A moment bootstrap for the Kondo lattice model on the square lattice of staggered dimers at n = 1

Spin-½ electrons move on an infinite two-dimensional lattice with sites A and B in each cell. Each site i also has a localized spin ½, labelled i′. Each cell's bonds, with the far end's cell offset in brackets, are of three types:
  α (dimers): A–B, with t = 1
  β (between dimers): B–A(1,0), B–A(0,1), with t = 0.7
  γ (between dimers): B–A(1,1), with t = 0.7
Each site has four bonds.

  H = −Σ_bonds t T_ij + Σ_sites J_K S_i·S_i′,

with T_ij = Σ_σ (c†_iσ c_jσ + h.c.), q_i = n_i − 1 and S_i the spin at i. Here J_K = 4. There is n = 1 electron per site, and e is the ground-state energy per site. Which families of operators raise the lower bound on e most?

Bounds on e are rounded outwards (lower ones down, upper ones up). Gaps and percentages come from the rounded bounds.

For any operators O_a, the matrix ⟨O_a† O_b⟩ is positive semidefinite. The expectation values (moments) of a ground state averaged over the symmetries of H, particle–hole included, obey this. So the least energy of all symmetric moments that do, and that have the given density, is a lower bound, which a sum of squares certifies. Sites are named by position, so B10 is site B of cell (1,0). The equation of motion
  [c↑(A11), H] = −0.7 [c↑(B00) + c↑(B01) + c↑(B10)] − c↑(B11) + 2(S(A11′)·σ c(A11))↑
suggests which O to try, with σ the Pauli matrices.

Positive density matrices on single bonds, kept throughout, give e ≥ −3.95891. At that optimum the amplitudes g = ⟨c†_i↑ c_j↑⟩ around the unprimed orbital of a site have Σg² = 4 × 0.327² ≈ 0.428, above Pauli's limit ⟨n↑⟩(1 − ⟨n↑⟩) = 0.500 × 0.500 ≈ 0.250. Operators are taken from windows: those of radius 0 to 2, counted in bonds, around the site A00 hold 1, 5 and 13 sites. Taking as O every c_i and c†_i in the largest window gives −3.85763. That optimum has Σg² = 4 × 0.22222² ≈ 0.198. The orbital is empty, spin up, spin down or doubly occupied with probabilities 0.070, 0.430, 0.430 and 0.070, for which Cauchy–Schwarz allows 0.430(√0.070 + √0.070)² ≈ 0.120, so no state has these moments. Adding b_iσ = (2n_i,−σ − 1)c_iσ and S_i′ c_i gives −3.26399. With windows of radius 0, 1 and 2 this bound is −3.95891, −3.27226 and −3.26399.

Upper bounds come from trial states. Uncorrelated sites, filled at random so as to minimize just the on-site terms, have energy −3. A Fermi sea among frozen local spins (hardly any net spin) gives e ≤ −1.73788. Separate strips holding 3/4 of the bonds, in matrix-product states of bond dimension 120, give e ≤ −3.16675. A gap is the distance from a lower bound to −3.16675, relative to the energy −3 + 3.16675 = 0.16675 gained over the uncorrelated sites.

Each round now tries every remaining family and keeps the best. One-site operators fill the window of radius 2, and the others that of radius 1, which has 4 bonds. Here a pair i, j is a bond; a triple i, j, k is any three connected sites; l is two bonds from i. Adjoints and all spin components are included, and an index may be primed. A ground state also has ⟨[H, O]⟩ = 0, which is tried for number-conserving O of low degree whose equation needs no new moments. Each entry is the rise of the rounded lower bound, in percent of the distance 0.09724 from −3.26399 to the upper bound, and 0 stands for anything under 0.05.
family | new moments at first | round 1 | round 2 | round 3 | round 4 | round 5 | round 6
{n_i, n_i², S_i S_i′, S_i, c†_i c_j} | 213 | 0 | 0 | 0 | 0.2 | 0.1 | 0.1
{c_i c_i, c_i c_j} | 23 | 0 | 0 | 0 | 0.2 | 0 | 0
q_i c_j | 61 | 0.2 | 0.4 | 0.4 | 1.6 | kept | kept
S_i c_j | 191 | 45.9 | kept | kept | kept | kept | kept
c†_i c_j c_j | 58 | 0.2 | 0.3 | 0.1 | 1.2 | 0.5 | kept
q_i q_j | 7 | 0 | 0 | 0 | 0 | 0 | 0
{c†_i b_j, b†_i b_j} | 31 | 0 | 0 | 0 | 0 | 0 | 0
q_i b_j | 61 | 0.5 | 0.2 | 0.1 | 0.4 | 0.2 | 0.3
c†_i c_j c_k | 293 | 0 | 0.8 | 0.5 | kept | kept | kept
c_i c_j c_k | 31 | 0 | 0 | 0 | 0 | 0 | 0
c†_i c_l | 33 | 0 | 0 | 0 | 0 | 0 | 0
S_i c_l | 295 | 0 | 1.5 | kept | kept | kept | kept
⟨[H, O]⟩ = 0 | 0 | 0 | 0 | 0 | 0.1 | 0.3 | 0.2
Once S_i c_j is in, the gain from S_i c_l grows from 0% to 1.5%. Once c†_i c_j c_k is in, the gain from q_i c_j grows from 0.4% to 1.6%.

In the ladder each row adds to those above it. The last columns are some uncertified means at one optimum. Sums and limits use their unrounded values.
added | moments | largest matrix | seconds for this solve alone | lower bound | gap | S_i·S_i′ | T_ij on α | T_ij on β | T_ij on γ | Σg² | its Cauchy–Schwarz limit
bonds only | 71 | 10 | <0.1 | −3.95891 | 475% | −0.483 | 1.308 | 1.308 | 1.308 | 0.428 | 0.191
c_i | 78 | 13 | <0.1 | −3.85763 | 414% | −0.620 | 0.889 | 0.889 | 0.889 | 0.198 | 0.120
{b_i, S_i′ c_i} | 134 | 39 | <0.1 | −3.26399 | 58% | −0.689 | 0.419 | 0.286 | 0.286 | 0.026 | 0.051
S_i c_j | 325 | 55 | 0.2 | −3.21934 | 32% | −0.689 | 0.376 | 0.262 | 0.262 | 0.022 | 0.065
S_i c_l | 636 | 79 | 0.5 | −3.21785 | 31% | −0.690 | 0.372 | 0.258 | 0.258 | 0.021 | 0.064
c†_i c_j c_k | 1057 | 115 | 2 | −3.21741 | 30% | −0.690 | 0.371 | 0.258 | 0.258 | 0.021 | 0.064
q_i c_j | 1090 | 123 | 2 | −3.21584 | 29% | −0.691 | 0.368 | 0.255 | 0.255 | 0.021 | 0.064
c†_i c_j c_j | 1123 | 131 | 2 | −3.21531 | 29% | −0.691 | 0.367 | 0.254 | 0.254 | 0.021 | 0.064
q_i b_j | 1223 | 139 | 1 | −3.21504 | 29% | −0.691 | 0.366 | 0.254 | 0.254 | 0.020 | 0.064
all the others at once | 1570 | 139 | 4 | −3.21461 | 29% | −0.693 | 0.359 | 0.249 | 0.249 | 0.020 | 0.063

From the bound −3.21504 after round 6, leaving out S_i c_j costs 0.02957; {b_i, S_i′ c_i} costs 0.00922; c_i costs 0.00615; c†_i c_j c_k costs 0.00183; S_i c_l costs 0.00134; c†_i c_j c_j costs 0.00062; q_i c_j costs 0.00042; q_i b_j costs 0.00027.

The gap 0.04786 of the best bound splits among the terms of H by the difference of their uncertified means:
term | coefficient per site | mean in the bound | in the best trial state | part of the gap
S_i·S_i′ | 4 | −0.6933 | −0.7077 | −0.058
T_ij on α bonds | −0.5 | 0.3592 | 0.3476 | 0.006
T_ij on β bonds | −0.7 | 0.2492 | 0.1151 | 0.094
T_ij on γ bonds | −0.35 | 0.2491 | 0.2329 | 0.006

Result: −3.21461 ≤ e ≤ −3.16675, a gap of 29%.